Magnetization steps of spins 1 on a cuboctahedron with capped triangles

All 20 sites have spin s = 1. H = Σ J Sᵢ·Sⱼ over 48 bonds:
J = 1 on the path 1–2–…–20, 1–13, 1–14, 2–4, 2–13, 2–14, 2–19, 3–19, 4–6, 4–11, 4–19, 5–11, 6–8, 6–11, 6–20, 7–20, 8–10, 8–15, 8–20, 9–15, 10–12, 10–13, 10–15, 11–13, 14–16, 14–17, 15–17, 17–19, 17–20, 18–20
Bound the lowest energy E(S) of each total spin. With M the total Sᶻ, which M are provably the ground state's in H − hM?

Bounds on E(S) are rounded outwards (lower ones down, upper ones up). Gaps come from the printed bounds.

The polarized state has E(20) = 48×1 = 48. A magnon Σ uᵢS⁻ᵢ lowers this by ε if εuᵢ = Σⱼ J sⱼ(uᵢ − uⱼ). Here Σⱼ J sⱼ is 3 on {1,3,5,7,9,12,16,18} and 6 on {2,4,6,8,10,11,13,14,15,17,19,20}, which leads to ε(ε − 3)(ε − 5)(ε − 8)⁵(ε² − 7ε + 8)³(ε² − 9ε + 16)³ = 0. The largest ε is 8 (5-fold). With each spin split into 2s spins 1/2, magnons are bosons whose hard cores and SᶻSᶻ repulsion (J > 0) only raise the energy, so E(20 − k) ≥ 48 − 8k, and ε is the saturation field. A mode with this ε has u = 1 on {2,11} and −1 on {4,13}, and 0 elsewhere. Another lives on {8,15,17,20}. No bond joins these sets, so the bound is attained for k ≤ 2, and M jumps by at least 2 at h = 8.

For S = 12, split H − 4M into solvable pieces and their symmetry images, whose minima add up to a lower bound. S(A) sums the spins on the sites A. M′ is a piece's own M:
  0.5 S(1,2,13,14)² − 2M′ is least at spin 1: 0.5×2 − 2×1 = −1 [8 images]
The pieces' fields total 2 on 1, 3, 5, 7, 9, 12, 16, 18; 2×2 = 4 on 2, 4, 6, 8, 10, 11, 13, 14, 15, 17, 19, 20. The field missing on single spins costs at most 8×2×1 = 16. Subtract the squares' s(s+1) terms, 32. The sum is −8×1 − 16 − 32 = −56, so at M = S, E(S) ≥ −56 + 4S.

A moment bound minimizes ⟨H⟩ requiring only ⟨O†O⟩ ≥ 0 for spin polynomials O of a given degree, and that S² acts as S(S+1) in the moments used. From degree 2 it also uses two facts about a sector's lowest state: ⟨[H, Sᵢ·Sⱼ×Sₖ]⟩ = 0, and ⟨[O, [H, O]]⟩ ≥ 0 for O = Σ c Sᵢ·Sⱼ. At S = 12 the sizes are 10 (<0.1 s) and 474 (2 s) moments. Certified bounds on E(S), with the pieces retuned for each S:
S | multiplets | magnons ≥ | pieces ≥ | degree 1 ≥ | degree 2 ≥ | trial ≤
19 | 19 | 40.000 | 40.000 | 15.863 | 39.414 | 40.000
18 | 190 | 32.000 | 32.000 | 9.193 | 31.339 | 32.000
17 | 1310 | 24.000 | 24.000 | 3.022 | 23.774 | 24.439
16 | 6935 | 16.000 | 16.000 | −2.648 | 16.724 | 17.688
15 | 29,849 | 8.000 | 10.000 | −7.818 | 10.195 | 11.336
14 | 108,186 | 0.000 | 4.000 | −12.488 | 4.196 | 5.231
13 | 338,010 | −8.000 | −2.000 | −16.658 | −1.259 | −0.196
12 | 925,395 | −16.000 | −8.000 | −20.328 | −6.163 | −5.213
11 | 2,246,465 | −24.000 | −12.000 | −23.497 | −10.506 | −9.068
10 | 4,877,300 | −32.000 | −16.000 | −26.165 | −14.288 | −12.617
9 | 9,528,500 | −40.000 | −20.000 | −28.333 | −17.527 | −15.784
8 | 1.7×10⁷ | −48.000 | −24.000 | −30.001 | −20.254 | −18.619
7 | 2.7×10⁷ | −56.000 | −26.000 | −31.167 | −22.441 | −20.459
6 | 3.9×10⁷ | −64.000 | −28.000 | −31.831 | −24.098 | −22.172
5 | 5.1×10⁷ | −72.000 | −30.000 | −32.001 | −25.306 | −23.599
4 | 5.9×10⁷ | −80.000 | −32.000 | −32.001 | −26.125 | −24.773
3 | 6.1×10⁷ | −88.000 | −32.000 | −32.001 | −26.633 | −24.830
2 | 5.4×10⁷ | −96.000 | −32.000 | −32.001 | −26.907 | −25.184
1 | 3.7×10⁷ | −104.000 | −32.000 | −32.001 | −26.988 | −25.128
0 | 1.3×10⁷ | −112.000 | −32.000 | −32.001 | −26.982 | −25.263

Relative to the spectrum's width, about 48 + 25.263 = 73.263, the worst gaps to the trial energies are 118% for magnons (at S = 0), 9.9% for pieces (at S = 4), 33% for degree 1 (at S = 19) and 2.7% for degree 2 (at S = 7).

M = S is lowest wherever its trial energy − hS is below the lower bound − hS′ of every other spin S′. That proves no step below saturation.